Weighted cluster bounds for the Hubbard model on the dimerized chain at n = 1/2

Spin-½ electrons move on an infinite one-dimensional lattice with sites A and B in each cell. Each cell's bonds, with the far end's cell offset in brackets, are of two types:
  α (strong): A–B, with t = 1
  β (weak): B–A(1), with t = 0.7
Each site has two bonds.

  H = −Σ_bonds t T_ij + Σ_sites U d_i,

with T_ij = Σ_σ (c†_iσ c_jσ + h.c.), n_i = n_i↑ + n_i↓ and d_i = n_i↑ n_i↓. Here U = 4. There are n = 1/2 electrons per site, or 1 per cell, and e is the ground-state energy per site. How well do clusters of 2 to 8 sites, and stars, bound e from below?

Bounds are rounded outwards (lower ones down, upper ones up), and levels are rounded down unless marked “about”. Unless stated otherwise, gaps and percentages come from the printed numbers.

Single bonds. Sharing each site's terms equally among its bonds writes H − μ Σ n_i, with μ = −1, as a sum of two-site operators h.
  α, 1 per cell: h = −T_12 + 2(d_1 + d_2) + 0.5(n_1 + n_2). Its covalent and even ionic singlets form [[1, −2], [−2, 3]]. With N = 0 to 4 electrons the lowest levels are 0, −0.5, 2 − √5 ≥ −0.2361, 2.5 and 6.
  β, 1 per cell: h = −0.7 T_12 + 2(d_1 + d_2) + 0.5(n_1 + n_2). Its covalent and even ionic singlets form [[1, −1.4], [−1.4, 3]]. The levels are 0, −0.2, 2 − 0.2√74 ≥ 0.2795, 2.8 and 6.
A cell has ⟨Σ n_i⟩ = 1, so e ≥ [−0.5 − 0.2 − 1]/2 = −0.8500.

Stars. Give each site its own terms, with μ = −0.2, and half of each of its bonds. Its neighbours then enter through a single orbital 2, with hopping ½√(Σt²).
  Σt² = 1² + 0.7², so h = −√0.3725 T_12 + 4 d_1 + 0.2 n_1, with lowest levels 0, 0.1 − 0.15√17 ≥ −0.5185, −0.8348, 2.3 − 0.05√1913 ≥ 0.1131 and 4.4 for N = 0 to 4.
So e ≥ [2 × (−0.8348) − 0.2]/2 = −0.9348.

Upper bounds come from trial states. Uncorrelated sites, filled at random so as to minimize just the on-site terms, have energy 0. A Hartree–Fock state in a doubled cell (local spins up to 0.21, hardly any net spin) gives e ≤ −0.5903. Matrix-product states of bond dimension 16, 40 and 100 give e ≤ −0.6397, −0.6407 and −0.6409. A gap is the distance from a lower bound to −0.6409, relative to the energy 0.6409 gained over the uncorrelated sites.

Anderson's clusters. Averaging a ground state over the lattice's symmetries keeps its energy and gives equivalent terms equal means. All sites are equivalent. So if a cluster operator h has the same total coefficient, for each type of term, as one cell of H − μ Σ n_i, then 2e − μ = ⟨h⟩, which is at least the lowest level λ of h over all sectors of particle number and Sᶻ. Each bound has its own best μ, and a cluster's means refer to a mixture of the lowest states of h with the right density. The table gives the lower bound on e when each total is shared equally, and when the shares are optimized. Sites are named by position, so B1 is site B of cell 1.
row | sites | bonds | largest sector | equal weights | optimized | gap | seconds
(a) | A0 B0 A1 | 1α 1β | 9 | −0.7535 | −0.7224 | 13% | <0.1
(b) | A0 B0 A1 B1 | 2α 1β | 36 | −0.7667 | −0.7176 | 12% | <0.1
(c) | A0 B0 A1 B1 A2 | 2α 2β | 100 | −0.7000 | −0.6750 | 5.3% | 0.2
(d) | A0 B0 A1 B1 A2 B2 | 3α 2β | 400 | −0.6920 | −0.6673 | 4.1% | 0.4
(e) | A0 B0 A1 B1 A2 B2 A3 | 3α 3β | 1225 | −0.6842 | −0.6587 | 2.8% | 2
(f) | A0 B0 A1 B1 A2 B2 A3 B3 | 4α 3β | 4900 | −0.6826 | −0.6582 | 2.7% | 11
With equal weights (b) loses to some smaller cluster. Optimized, (c) with 5 sites beats every equal-weight row.

Number the sites as listed, from 1. Row (a) has bonds α 12, β 23. Its optimized weights, at μ = −0.89, round to
  h = −T_12 − 0.7 T_23 + 1.99 d_1 + 4.26 d_2 + 1.75 d_3 + 0.55 n_1 + 0.9 n_2 + 0.33 n_3.
With 0, 1, 2, … electrons the lowest levels are about 0.00, −0.556, −0.553, 0.43, 2.45, 5.94, 11.56. The proved minimum gives e ≥ [−0.5565 − 0.89]/2 ≥ −0.7233. A separate certificate, not shown, has less rounded coefficients, and its own minimum over all particle numbers gives −0.7224.

Row (c) has bonds α 12 34, β 23 45. Its optimized weights, at μ = −0.59, round to
  h = −0.34 T_12 − 0.66 T_34 − 0.44 T_23 − 0.26 T_45 + 0.57 d_1 + 1.91 d_2 + 2.77 d_3 + 2.21 d_4 + 0.54 d_5 + 0.11 n_1 + 0.26 n_2 + 0.41 n_3 + 0.34 n_4 + 0.06 n_5.
The levels are about 0.00, −0.51, −0.761, −0.759, −0.61, −0.10, 0.59, 1.67, 3.78, 6.66, 10.36. The proved minimum gives e ≥ [−0.7606 − 0.59]/2 = −0.6753. A separate certificate with less rounded coefficients gives −0.6750.

Row (d) has bonds α 12 34 56, β 23 45. Its optimized weights, at μ = −0.53, round to
  h = −0.38(T_12 + T_56)/2 − 0.62 T_34 − 0.7(T_23 + T_45)/2 + 0.36(d_1 + d_6)/2 + 2.61(d_2 + d_5)/2 + 5.03(d_3 + d_4)/2 + 0.1(n_1 + n_6)/2 + 0.31(n_2 + n_5)/2 + 0.65(n_3 + n_4)/2.
The levels are about 0.00, −0.50, −0.74, −0.805, −0.802, −0.67, −0.44, 0.03, 0.69, 2.17, 3.76, 6.60, 10.12. The proved minimum gives e ≥ [−0.8046 − 0.53]/2 = −0.6673.

Row (e) has bonds α 12 34 56, β 23 45 67. In its certificate, at μ = −0.63, h is the sum over rows of the coefficient times the average of the operators.
operators | equal share | mean at equal shares (uncertified) | optimized coefficient, rounded
T_ij on α bonds, total −1:
  T_12 | 1/3 | 0.96 | −0.14
  T_34 | 1/3 | 0.90 | −0.51
  T_56 | 1/3 | 1.00 | −0.35
T_ij on β bonds, total −0.7:
  T_23 | 1/3 | 0.84 | −0.25
  T_45 | 1/3 | 0.75 | −0.35
  T_67 | 1/3 | 0.79 | −0.1
d_i, total 8:
  d_1 | 1/7 | 0.01 | 0.23
  d_2 | 1/7 | 0.02 | 0.92
  d_3 | 1/7 | 0.02 | 1.8
  d_4 | 1/7 | 0.02 | 2.07
  d_5 | 1/7 | 0.03 | 1.71
  d_6 | 1/7 | 0.03 | 1.04
  d_7 | 1/7 | 0.003 | 0.23
n_i, total 1.26:
  n_1 | 1/7 | 0.44 | 0.06
  n_2 | 1/7 | 0.57 | 0.14
  n_3 | 1/7 | 0.54 | 0.28
  n_4 | 1/7 | 0.51 | 0.32
  n_5 | 1/7 | 0.55 | 0.25
  n_6 | 1/7 | 0.58 | 0.18
  n_7 | 1/7 | 0.31 | 0.03
The levels are about 0.00, −0.41, −0.63, −0.688, −0.687, −0.60, −0.41, −0.10, 0.27, 0.88, 1.96, 3.36, 5.26, 7.64, 10.52. The proved minimum gives e ≥ [−0.6877 − 0.63]/2 ≥ −0.6589. A separate certificate with less rounded coefficients gives −0.6587. Equal weights let ⟨n_6⟩ exceed ⟨n_7⟩ by 0.27, and the optimum brings both to about 0.50.

Reweighting (e) gains 0.0255, or 59% of its gap at equal weights. By the unrounded bounds of separate runs, reweighting only n_i gives 37% of that gain, only d_i gives 35% and only T_ij gives 4%. Reweighting all but n_i gives 50%, all but d_i gives 59% and all but T_ij gives 54%.

The gap 0.0178 of (e) splits among the terms of H by the difference of their uncertified means:
term | coefficient per site | mean in the bound | in the best trial state | part of the gap
T_ij on α bonds | −0.5 | 0.89986 | 0.89474 | 0.0026
T_ij on β bonds | −0.35 | 0.76736 | 0.71270 | 0.0191
d_i | 4 | 0.01495 | 0.01397 | −0.0039

Result: −0.6582 ≤ e ≤ −0.6409, a gap of 2.7%. The lower bound comes from row (f), by a separate certificate that is not shown. The best mean-field energy found, −0.5903, is too high by 0.0506 to 0.0679.